A one-dimensional cluster A₃B₂ with contact forces

The real line holds three bosons A of mass 3 and two bosons B of mass 2. H = Σpᵢ²/2mᵢ + Σgᵢⱼδ(xᵢ − xⱼ) over ten pairs (ħ = 1), where g(AA) = −4, g(AB) = −1 and g(BB) = −2. Is A₃B₂ stable, and where is the bottom E of its spectrum?

Decimal bounds, including those on the margin of stability, are rounded outwards (lower ones down, upper ones up). Percentages come from the printed bounds.

A pair of reduced mass μ has the cusp exp(−κ|x|), with κ = −μg: κ(AA) = 4 × 3/2 = 6, κ(AB) = 1 × 6/5 = 6/5 and κ(BB) = 2 × 1 = 2. So A₂ is bound at −½ × 6 × 4 = −12, AB is bound at −½ × 6/5 × 1 = −3/5 and B₂ is bound at −½ × 2 × 2 = −2.

Hall–Post: the internal kinetic energy is the sum of the pairs' relative ones with weights (mᵢ + mⱼ)/13, and each weight divides that pair's energy. That gives E ≥ −3 × 12/(6/13) − 6 × (3/5)/(5/13) − 2/(4/13) = −4693/50 = −93.8600.

Barta: E is at least the least Hψ/ψ of any positive ψ. The product ψ of the ten cusps cancels every δ, and decays in each gap at the rate a = Σκ of the pairs spanning it. With vᵢ = −∂ᵢ ln ψ/mᵢ, the six orderings up to reflection have
ordering | a | v | Hψ/ψ = −Σ½mv² | probability, rounded to sum to 1
AAABB | 72/5, 84/5, 36/5, 28/5 | −24/5, −4/5, 16/5, 4/5, 14/5 | −864/25 − 24/25 − 384/25 − 16/25 − 196/25 = −1484/25 | 0.3942
AABAB | 72/5, 84/5, 88/5, 28/5 | −24/5, −4/5, −2/5, 4, 14/5 | −864/25 − 24/25 − 4/25 − 24 − 196/25 = −1688/25 | 0.1613
AABBA | 72/5, 84/5, 88/5, 72/5 | −24/5, −4/5, −2/5, 8/5, 24/5 | −864/25 − 24/25 − 4/25 − 64/25 − 864/25 = −364/5 | 0.0627
ABAAB | 72/5, 88/5, 88/5, 28/5 | −24/5, −8/5, 0, 4, 14/5 | −864/25 − 64/25 − 24 − 196/25 = −1724/25 | 0.1540
ABABA | 72/5, 88/5, 88/5, 72/5 | −24/5, −8/5, 0, 8/5, 24/5 | −864/25 − 64/25 − 64/25 − 864/25 = −1856/25 | 0.0299
BAAAB | 28/5, 88/5, 88/5, 28/5 | −14/5, −4, 0, 4, 14/5 | −196/25 − 24 − 24 − 196/25 = −1592/25 | 0.1979
The least value, in ABABA, proves E ≥ −1856/25 = −74.2400. The probabilities go as 1/Πa, halved for ABABA and BAAAB with no separate mirror image, and averaging with their unrounded values gives E ≤ −526272/8185 ≤ −64.2971.

The v need not be a gradient. Squaring ∂ᵢ + mᵢvᵢ proves E ≥ −max Σ½mv² whenever the separation speeds of two neighbours, before and after their exchange, add up to at least −2g: 8 for AA, 2 for AB and 4 for BB. The optimum rounds to this, with v reversed and negated in mirror images.
ordering | v | Σ½mv²
AAABB | −5, −1, 3, 1.25, 3.25 | 64.625
AABAB | −4.8, −0.8, −0.1, 3.65, 3.02 | 64.63415
AABBA | −4.66, −0.66, −0.28, 1.72, 4.35 | 64.64735
ABAAB | −4.6, −1.49, −0.19, 3.81, 2.98 | 64.6688
ABABA | −4.45, −1.62, 0, 1.62, 4.45 | 64.6563
BAAAB | −2.89, −4, 0, 4, 2.89 | 64.7042
In AAABB, for instance, AA has 2 × 4 = 8, AB has −1.75 + 3.75 = 2 with AABAB and BB has 2 × 2 = 4. Hence E ≥ −64.7042.

For an upper bound, let the rate in a gap depend freely on the two groups that it separates: a = 14.4 for A–A₂B₂, 6 for B–A₃B, 17.2 for A₂–AB₂, 17.6 for AB–A₂B and 8.4 for B₂–A₃.
ordering | probability, rounded to sum to 1 | v | Σ½mv² | contacts Σga
AAABB | 0.3572 | −4.8, −14/15, 44/15, 1.2, 3 | 59.21 | −57.6 − 68.8 − 8.4 − 12 = −146.8
AABAB | 0.1705 | −4.8, −14/15, −0.2, 58/15, 3 | 67.33 | −57.6 − 17.2 − 17.6 − 6 = −98.4
AABBA | 0.0711 | −4.8, −14/15, −0.2, 1.6, 4.8 | 73.03 | −57.6 − 17.2 − 35.2 − 14.4 = −124.4
ABAAB | 0.1666 | −4.8, −1.6, 0, 58/15, 3 | 68.55 | −14.4 − 17.6 − 70.4 − 6 = −108.4
ABABA | 0.0347 | −4.8, −1.6, 0, 1.6, 4.8 | 74.24 | −14.4 − 17.6 − 17.6 − 14.4 = −64
BAAAB | 0.1999 | −3, −58/15, 0, 58/15, 3 | 62.85 | −6 − 70.4 − 70.4 − 6 = −152.8
The unrounded entries give E ≤ −64.5013, and sums of 3, 8 and 24 such functions, with identical particles told apart and then symmetrized, give −64.5346, −64.5633 and −64.5753 (2.1 s).

Against E ≤ −64.5753, relative gaps are 45% for Hall–Post, 15% for Barta and 0.12% for the unrounded v, whose bound is −64.6536 (10 ms). Uncertified, the optimum's multipliers (and the trial state) give probability 0.327 (0.342) to AAABB, 0.207 (0.206) to BAAAB and 0.173 (0.170) to AABAB, the trial state's three likeliest orderings, while ⟨δ⟩ is 8.27 (8.26) for AA, 3.87 (3.87) for AB and 3.45 (3.43) for BB.

The same bound on the fragments gives thresholds of at least −53.5422 for B + A₃B, −50 for B₂ + A₃, at least −21.0823 for A + A₂B₂, at least −16.1055 for A₂ + AB₂ and at least −15.0454 for AB + A₂B. So A₃B₂ is stable, by at least 11.0331, or about 17% of |E|.